Certifying the spin gap of 1,2-dihydro-1,2-azaborine in the Hubbard model

The molecule is C₄H₆BN, with the SMILES B1C=CC=CN1. Its six heavy atoms, numbered in that order, have one π orbital each, and the six bonds are 1–2–3–4–5–6 and 1–6. The Hamiltonian is H = −t Σ hᵢⱼ + Σ εᵢnᵢ + U Σ nᵢ↑nᵢ↓, where hᵢⱼ = Σσ (c†ᵢσ cⱼσ + h.c.) hops along a bond. Here t = 1 and U = 3, so energies are in units of t. The site energy εᵢ is 2.5 on boron 1, −3 on nitrogen 6, and 0 elsewhere.

For six π electrons in this finite lattice model, E(S) is the lowest energy with total spin S. Which spin lies lowest, and by how much?

Bounds are rounded outwards (lower ones down, upper ones up, after a tiny safety margin that can shift even round values). Gaps and percentages come from the rounded numbers.

The Hückel levels are −3.494, −1.565, −0.687, 0.652, 1.539 and 3.055, so six free electrons close a shell below a gap of 1.339. Atom by atom, the frontier orbitals are (0.23, 0.62, 0.19, −0.49, −0.52, 0.13) at −0.687 and (0.16, 0.51, −0.50, −0.19, 0.62, −0.21) at 0.652.

S | multiplets | free electrons | E(S) ≤ (numerical eigenvector)
0 | 175 | −11.49 | −6.768
1 | 189 | −10.15 | −5.909
2 | 35 | −7.05 | −4.302
3 | 1 | −0.50 | −0.499

The trial states suggest Δ = E(1) − E(0) ≈ 0.859, but a positive lower bound on Δ needs a lower bound on E(1) above −6.768. We minimize ⟨H⟩ over moments for which ⟨A†B⟩ is a positive semidefinite matrix, and verify the dual solution in interval arithmetic. The sector enters as ⟨A†Z⟩ = 0 for Z = Σnᵢ − 6 and the total Sᶻ − S and S⁺, which annihilate a multiplet's top state. Rung 0 draws A and B from 1, cᵢσ, nᵢ, nᵢ↑nᵢ↓, cᵢ↑cᵢ↓ and the spins Sᵢ, and each later rung adds a family, all together with adjoints, spin-rotated images and i ↔ j.

rung | added | moments | seconds | E(0) ≥ | E(1) ≥ | Δ ≥ | Δ ≤
0 | – | 117 and 213 | 0.2 | −9.242 | −7.725 | −0.957 | 3.333
1 | nᵢ↓cᵢ↑ on the 6 atoms | 162 and 303 | 0.2 | −7.044 | −6.176 | 0.592 | 1.135
2 | Sᶻᵢcⱼ↑ + S⁻ᵢcⱼ↓ on the 6 bonds | 312 and 621 | 0.8 | −6.855 | −5.975 | 0.793 | 0.946
3 | Sᶻᵢcₖ↑ + S⁻ᵢcₖ↓ on the 6 pairs i, k two bonds apart | 534 and 1155 | 3.5 | −6.814 | −5.958 | 0.810 | 0.905
4 | nᵢcⱼ↑ on the 6 bonds | 816 and 1749 | 8.6 | −6.806 | −5.934 | 0.834 | 0.897
5 | c†ⱼ↓cᵢ↑cᵢ↓ on the 6 bonds | 1170 and 2475 | 16 | −6.786 | −5.923 | 0.845 | 0.877
6 | c†ᵢσ cⱼσ′ and cᵢσ cⱼσ′ on the 6 bonds | 1260 and 2739 | 22 | −6.785 | −5.923 | 0.845 | 0.876

Rung 1 is the first to prove Δ > 0, and the last bracket is 3.6% as wide as the expected gap. For the other spins, rung 0 without the condition on S⁺ gives E(S) ≥ −4.920 for all S ≥ 2. So the ground state is a singlet, and these bounds put every other spin at least 0.845 higher. Here the sectors are small enough for verified Cholesky factorizations of H − E. With the numerical eigenvectors they give −6.7684 ≤ E(0) ≤ −6.7683 and −5.9098 ≤ E(1) ≤ −5.9097, so 0.8585 ≤ Δ ≤ 0.8587. The differences of each rung's two lower bounds, 0.868, 0.880, 0.856, 0.872, 0.863 and 0.862 from rung 1 on, are only estimates. At rung 4, a rotation-invariant mixture with only ⟨S²⟩ ≥ 2 has 816 moments and gives E(1) ≥ −6.584, a loss of 0.650. Keeping Sᶻ = 1 but dropping the condition on S⁺ gives −5.935, a loss of 0.001.

Some uncertified moments at rung 6, beside the trial states', are:

moment | S = 0, optimum | S = 0, trial | S = 1, optimum | S = 1, trial
⟨Sᶻ₁⟩ | 0.000 | 0.000 | 0.041 | 0.039
⟨Sᶻ₂⟩ | 0.000 | 0.000 | 0.369 | 0.375
⟨Sᶻ₃⟩ | 0.000 | 0.000 | 0.092 | 0.087
⟨Sᶻ₄⟩ | 0.000 | 0.000 | 0.088 | 0.083
⟨Sᶻ₅⟩ | 0.000 | 0.000 | 0.378 | 0.385
⟨Sᶻ₆⟩ | 0.000 | 0.000 | 0.032 | 0.031
⟨h₁₂⟩ | 0.796 | 0.789 | 0.560 | 0.549
⟨h₁₆⟩ | 1.030 | 1.029 | 0.984 | 0.982
⟨h₂₃⟩ | 1.380 | 1.391 | 0.667 | 0.657
⟨h₃₄⟩ | 0.957 | 0.952 | 1.321 | 1.343
⟨h₄₅⟩ | 1.387 | 1.398 | 0.665 | 0.655
⟨h₅₆⟩ | 0.742 | 0.734 | 0.498 | 0.485
electrons per orbital at −1.565 | 1.884 | 1.888 | 1.803 | 1.809
electrons per orbital at −0.687 | 1.818 | 1.823 | 1.065 | 1.055
electrons per orbital at 0.652 | 0.178 | 0.172 | 0.932 | 0.941
electrons per orbital at 1.539 | 0.115 | 0.111 | 0.198 | 0.192